A moment bootstrap for the Emery model on the CuO₃ chain

Spin-½ holes move on an infinite one-dimensional lattice with sites A, B, C and D in each cell. A is copper, and the rest oxygen. Each cell's bonds, with the far end's cell offset in brackets, are of two types:
  α (Cu–O): A–B, B–A(1)
  β (Cu–O): A–C, A–D
Coordination numbers are 4 for A, 2 for B, and 1 for C and D.

  H = Σ_bonds [−t T_ij + V n_i n_j] + Σ_sites [U d_i + ε n_i],

with T_ij = Σ_σ (c†_iσ c_jσ + h.c.), n_i = n_i↑ + n_i↓ and d_i = n_i↑ n_i↓. Here t = 1 and V = 1; U = 6, ε = 0 on A; U = 0, ε = 2 on B, C and D. There are n = 5/16 holes per site, or 5/4 per cell, and e is the ground-state energy per site. Which families of operators raise the lower bound on e most?

Bounds on e are rounded outwards (lower ones down, upper ones up). Gaps and percentages come from the rounded bounds.

For any operators O_a, the matrix ⟨O_a† O_b⟩ is positive semidefinite. The expectation values (moments) of a ground state averaged over the symmetries of H obey this. So the least energy of all symmetric moments that do, and that have the given density, is a lower bound, which a sum of squares certifies. Sites are named by position, so B1 is site B of cell 1. The equations of motion
  [c↑(A1), H] = −[c↑(B0) + c↑(B1) + c↑(C1) + c↑(D1)] + 6 n↓(A1) c↑(A1) + [n(B0) + n(B1) + n(C1) + n(D1)] c↑(A1),
  [c↑(B0), H] = −[c↑(A0) + c↑(A1)] + 2 c↑(B0) + [n(A0) + n(A1)] c↑(B0),
  [c↑(C0), H] = −c↑(A0) + 2 c↑(C0) + n(A0) c↑(C0)
suggest which O to try.

Positive density matrices on single bonds, kept throughout, give e ≥ −0.4916. At that optimum the amplitudes g = ⟨c†_i↑ c_j↑⟩ around site A have Σg² = 2 × 0.205² + 2 × 0.157² ≈ 0.133, within Pauli's limit ⟨n↑⟩(1 − ⟨n↑⟩) = 0.393 × 0.607 ≈ 0.239. Operators are taken from windows: those of radius 0 to 3, counted in bonds, around the sites A0 B0 hold 2, 6, 10 and 14 sites. Taking as O every c_i and c†_i in the largest window gives −0.4442. That optimum has Σg² = 2 × 0.178² + 2 × 0.151² ≈ 0.109. The site is empty, spin up, spin down or doubly occupied with probabilities 0.1755, 0.41225, 0.41225 and 0, for which Cauchy–Schwarz allows 0.41225(√0.1755 + √0)² ≈ 0.072, so no state has these moments. Adding b_iσ = (2n_i,−σ − 1)c_iσ gives −0.3829. With windows of radius 0, 1, 2 and 3 this bound is −0.4916, −0.3980, −0.3837 and −0.3829.

Upper bounds come from trial states. Uncorrelated sites, filled at random so as to minimize just the on-site terms, have energy 5/24. A Hartree–Fock state in a tripled cell (local spins up to 0.35, hardly any net spin, densities that differ by up to 0.18 on equivalent sites) gives e ≤ −0.1993. Matrix-product states of bond dimension 16, 40 and 100 give e ≤ −0.2317, −0.2331 and −0.2334. A gap is the distance from a lower bound to −0.2334, relative to the energy 5/24 + 0.2334 ≈ 0.4417 gained over the uncorrelated sites.

Each round now tries every remaining family and keeps the best. One-site operators fill the window of radius 3, and the others that of radius 2, which has 9 bonds. Here a pair i, j is a bond; a triple i, j, k is any three connected sites; l is two bonds from i; ñ_i = n_i − 1; S is the spin. Adjoints and all spin components are included. The 4-site ρ is the density matrix of the sites A0 B0 C0 D0. A ground state also has ⟨[H, O]⟩ = 0, which is tried for number-conserving O of low degree whose equation needs no new moments. Trials above a size limit were skipped. Each entry is the rise of the rounded lower bound, in percent of the distance 0.1495 from −0.3829 to the upper bound, and 0 stands for anything under 0.05.
family | new moments at first | round 1 | round 2 | round 3 | round 4 | round 5
{n_i, n_i², S_i, c†_i c_j} | 212 | 65.0 | 1.9 | 0.4 | 0.3 | not tried
{c_i c_i, c_i c_j} | 71 | 58.2 | 0 | 0 | 0 | 0
ñ_i c_j | 148 | 46.4 | 9.2 | kept | kept | kept
S_i c_j | 180 | 75.7 | kept | kept | kept | kept
c†_i c_j c_j | 147 | 0 | 2.0 | 0.9 | 0.6 | not tried
{c†_i b_j, b†_i b_j} | 324 | 25.3 | 0.1 | 0 | 0 | not tried
S_i b_j | 180 | 51.6 | 1.8 | 0.9 | 0.5 | not tried
c†_i c_j c_k | 1186 | 34.4 | not tried | not tried | not tried | not tried
c†_i c_l | 104 | 0 | 0 | 0 | 0 | 0
ñ_i c_l | 244 | 1.0 | 0.4 | 2.7 | 2.1 | kept
S_i c_l | 305 | 2.1 | 3.5 | 4.4 | kept | kept
S_i S_l | 72 | 0 | 0 | 0 | 0 | 0
4-site ρ | 491 | 53.2 | 0.3 | 0.7 | 0.3 | not tried
⟨[H, O]⟩ = 0 | 0 | no equations | no equations | 1.1 | 0.7 | 0.7
Once ñ_i c_j is in, the gain from ñ_i c_l grows from 0.4% to 2.7%. Once S_i c_j is in, the gain from c†_i c_j c_j grows from 0% to 2.0%. Most of what {n_i, n_i², S_i, c†_i c_j} offered in round 1 is also supplied by S_i c_j. Most of what {c_i c_i, c_i c_j} offered in round 1 is also supplied by S_i c_j.

In the ladder each row adds to those above it. The last columns are some uncertified means at one optimum. Sums and limits use their unrounded values.
added | moments | largest matrix | seconds for this solve alone | lower bound | gap | d_i on A | n_i on B | T_ij on α | n_i n_j on α | S_i·S_j on α | Σg² | its Cauchy–Schwarz limit
bonds only | 26 | 4 | <0.1 | −0.4916 | 58% | 0.000 | 0.213 | 0.819 | 0.000 | 0.000 | 0.133 | 0.084
c_i | 46 | 14 | <0.1 | −0.4442 | 48% | 0.000 | 0.204 | 0.711 | 0.001 | −0.001 | 0.109 | 0.072
b_i | 95 | 28 | <0.1 | −0.3829 | 34% | 0.0003 | 0.187 | 0.570 | 0.002 | −0.001 | 0.091 | 0.081
S_i c_j | 275 | 46 | 0.2 | −0.2697 | 8.2% | 0.039 | 0.255 | 0.689 | 0.073 | −0.055 | 0.104 | 0.184
ñ_i c_j | 480 | 64 | 0.5 | −0.2560 | 5.1% | 0.040 | 0.226 | 0.651 | 0.098 | −0.057 | 0.100 | 0.182
S_i c_l | 1022 | 92 | 1 | −0.2494 | 3.6% | 0.039 | 0.226 | 0.644 | 0.098 | −0.055 | 0.098 | 0.181
ñ_i c_l | 1508 | 120 | 3 | −0.2463 | 2.9% | 0.039 | 0.223 | 0.640 | 0.101 | −0.052 | 0.098 | 0.181
⟨[H, O]⟩ = 0 | 1508 | 120 | 4 | −0.2453 | 2.7% | 0.040 | 0.220 | 0.633 | 0.104 | −0.053 | 0.097 | 0.181

From the bound −0.2453 after round 5, leaving out b_i costs 0.0310; S_i c_j costs 0.0174; ñ_i c_j costs 0.0154; c_i costs 0.0084; S_i c_l costs 0.0053; ñ_i c_l costs 0.0031; ⟨[H, O]⟩ = 0 costs 0.0010.

The gap 0.0119 of the best bound splits among the terms of H by the difference of their uncertified means:
term | coefficient per site | mean in the bound | in the best trial state | part of the gap
d_i on A | 1.5 | 0.0399 | 0.0390 | −0.0014
n_i on B | 0.5 | 0.2197 | 0.2069 | −0.0064
n_i on C and D | 1 | 0.1358 | 0.1443 | 0.0085
T_ij on α bonds | −0.5 | 0.6333 | 0.6000 | 0.0167
n_i n_j on α bonds | 0.5 | 0.1040 | 0.0985 | −0.0028
T_ij on β bonds | −0.5 | 0.6140 | 0.6243 | −0.0052
n_i n_j on β bonds | 0.5 | 0.0416 | 0.0465 | 0.0025

Result: −0.2453 ≤ e ≤ −0.2334, a gap of 2.7%. The best mean-field energy found, −0.1993, is too high by 0.0341 to 0.0460.